Weighted Anderson clusters for the spin-(3/2, ½, ½, ½, ½) Heisenberg chain of corner-sharing hexagons

Each cell n ∈ ℤ has spins aₙ, bₙ, cₙ, dₙ and fₙ of lengths 3/2, ½, ½, ½ and ½ (ħ = 1), and

H = Σₙ [aₙ·bₙ + aₙ·cₙ + dₙ·aₙ₊₁ + fₙ·aₙ₊₁ + 1.5 (bₙ·dₙ + cₙ·fₙ)].

Bound the ground-state energy per cell, e, by sharing each coupling among its copies in a finite cluster, equally and then optimally.

Gaps and percentage ranges come from the printed, rounded bounds, and the ranges are rounded outwards (lower ends down, upper ends up).

If the translates of K add up to H, then e is at least K's lowest level. All bounds are verified and rounded outwards. On the consecutive sites a₁, b₁, c₁, d₁, f₁, a₂ (written a₁…a₂), equal shares give

K = a₁·b₁ + a₁·c₁ + d₁·a₂ + f₁·a₂ + (3/2) (b₁·d₁ + c₁·f₁).

The lowest sectors of K begin at −5.589 for total spin 0 (6 multiplets), −5.367 for 1 (14), −4.519 for 2 (15) and −2.919 for 3 (11). The lowest is a root of 64λ³ + 208λ² − 836λ + 3. So e ≥ −5.589.

On a₁…b₂, equal shares give

K = (1/2) (a₁·b₁ + a₂·b₂) + a₁·c₁ + d₁·a₂ + f₁·a₂ + (3/2) (b₁·d₁ + c₁·f₁).

The lowest sectors of K begin at −5.519 for total spin ½ (20 multiplets), −5.029 for 3/2 (29), −4.109 for 5/2 (26) and −2.618 for 7/2 (16). So e ≥ −5.519.

The lowest multiplet has ⟨a₁·b₁⟩ = −1.05 and ⟨a₂·b₂⟩ = −1.22. To first order, moving part of a positive coupling to a copy with a higher mean raises the level. Optimizing and rounding gives

K = 0.75 a₁·b₁ + 0.25 a₂·b₂ + a₁·c₁ + d₁·a₂ + f₁·a₂ + 1.5 b₁·d₁ + 1.5 c₁·f₁.

The lowest sectors of K begin at −5.493 for total spin ½, −5.078 for 3/2, −4.234 for 5/2 and −2.723 for 7/2. So e ≥ −5.493.

Matrix-product states of bond dimension χ give e ≤ −4.609 (χ = 2), −5.110 (χ = 4), −5.180 (χ = 8), −5.195 (χ = 16), −5.197 (χ = 32) and −5.198 (χ = 48). For 12 of the 25 clusters tried, picked by their results, the table has the lower bound with equal shares, that level's total spin, and the bound with optimized shares. A gap is the distance to −5.198 as a fraction of |e| ≈ 5.198.

cluster | spins | states | equal shares | total spin | gap | optimized | gap | time
a₁…a₂ | 6 | 256 | −5.589 | 0 | 7.5% | −5.589 | 7.5% | 0.01 s
a₁…b₂ | 7 | 512 | −5.519 | ½ | 6.2% | −5.493 | 5.7% | 0.03 s
b₁…d₂ | 8 | 512 | −5.527 | 1 | 6.3% | −5.527 | 6.3% | 0.01 s
c₁…f₂ | 8 | 512 | −5.527 | 1 | 6.3% | −5.527 | 6.3% | 0.01 s
a₁…c₂ | 8 | 1024 | −5.373 | 1 | 3.4% | −5.359 | 3.1% | 0.03 s
d₁…a₃ | 8 | 1024 | −5.373 | 1 | 3.4% | −5.359 | 3.1% | 0.04 s
f₁…b₃ | 8 | 1024 | −5.585 | 0 | 7.4% | −5.491 | 5.6% | 0.03 s
b₁…f₂ | 9 | 1024 | −5.336 | 3/2 | 2.7% | −5.336 | 2.7% | 0.01 s
a₁…d₂ | 9 | 2048 | −5.481 | ½ | 5.4% | −5.354 | 3.0% | 0.06 s
a₁…f₂ | 10 | 4096 | −5.548 | 0 | 6.7% | −5.336 | 2.7% | 0.07 s
a₁…a₃ | 11 | 16384 | −5.316 | 3/2 | 2.3% | −5.271 | 1.4% | 0.4 s
b₁…c₃ | 12 | 16384 | −5.416 | 1 | 4.2% | −5.284 | 1.7% | 0.4 s

So −5.271 ≤ e ≤ −5.198. The lower bound comes from the row a₁…a₃, whose shares are listed below. The cluster b₁…d₂, which cuts a₁·b₁, a₁·c₁ on the left and d₂·a₃, c₂·f₂ on the right, leaves an optimized gap of 0.329, which is 2.0 times the 0.161 of a₁…c₂, which cuts d₀·a₁, f₀·a₁ on the left and b₂·d₂, c₂·f₂ on the right. On a₁…d₂ optimizing gains 0.127. With the rest kept equal, reweighting aₙ·bₙ and aₙ·cₙ alone recovers 81% of the unrounded gain; bₙ·dₙ alone, 95% (separate gains need not add up).

On a₁…a₃, the rounded shares below, listed from left to right, prove e ≥ −5.271. At the optimum, some state of the lowest level gives all copies of a term one mean. The means are uncertified.

term | copies' means at equal shares | new shares | common mean at the optimum | trial state
aₙ·bₙ | −1.12, −1.05 | 0.23, 0.77 | −1.054 | −1.038
aₙ·cₙ | −1.12, −1.05 | 0.23, 0.77 | −1.054 | −1.038
dₙ·aₙ₊₁ | −1.05, −1.12 | 0.77, 0.23 | −1.054 | −1.038
fₙ·aₙ₊₁ | −1.05, −1.12 | 0.77, 0.23 | −1.054 | −1.038
bₙ·dₙ | −0.33, −0.33 | 0.75, 0.75 | −0.351 | −0.349
cₙ·fₙ | −0.33, −0.33 | 0.75, 0.75 | −0.351 | −0.349

The classical energy is −3.75, so fluctuations deepen it by 38.6 to 40.6%. Linear spin-wave theory gives −5.0977, above [−5.271, −5.198].

With coupling J on bₙ·dₙ and cₙ·fₙ, the cluster a₁…b₂ has these rounded best shares. The upper bounds use χ ≤ 16.

J | equal-share bound | shares of aₙ·bₙ | e ≥ | e ≤
0.375 | −5.031 | 0.7, 0.3 | −5.030 | −4.605
0.75 | −5.128 | 0.75, 0.25 | −5.124 | −4.757
2.25 | −6.119 | 0.75, 0.25 | −6.059 | −5.791
3 | −6.863 | 0.9, 0.1 | −6.752 | −6.514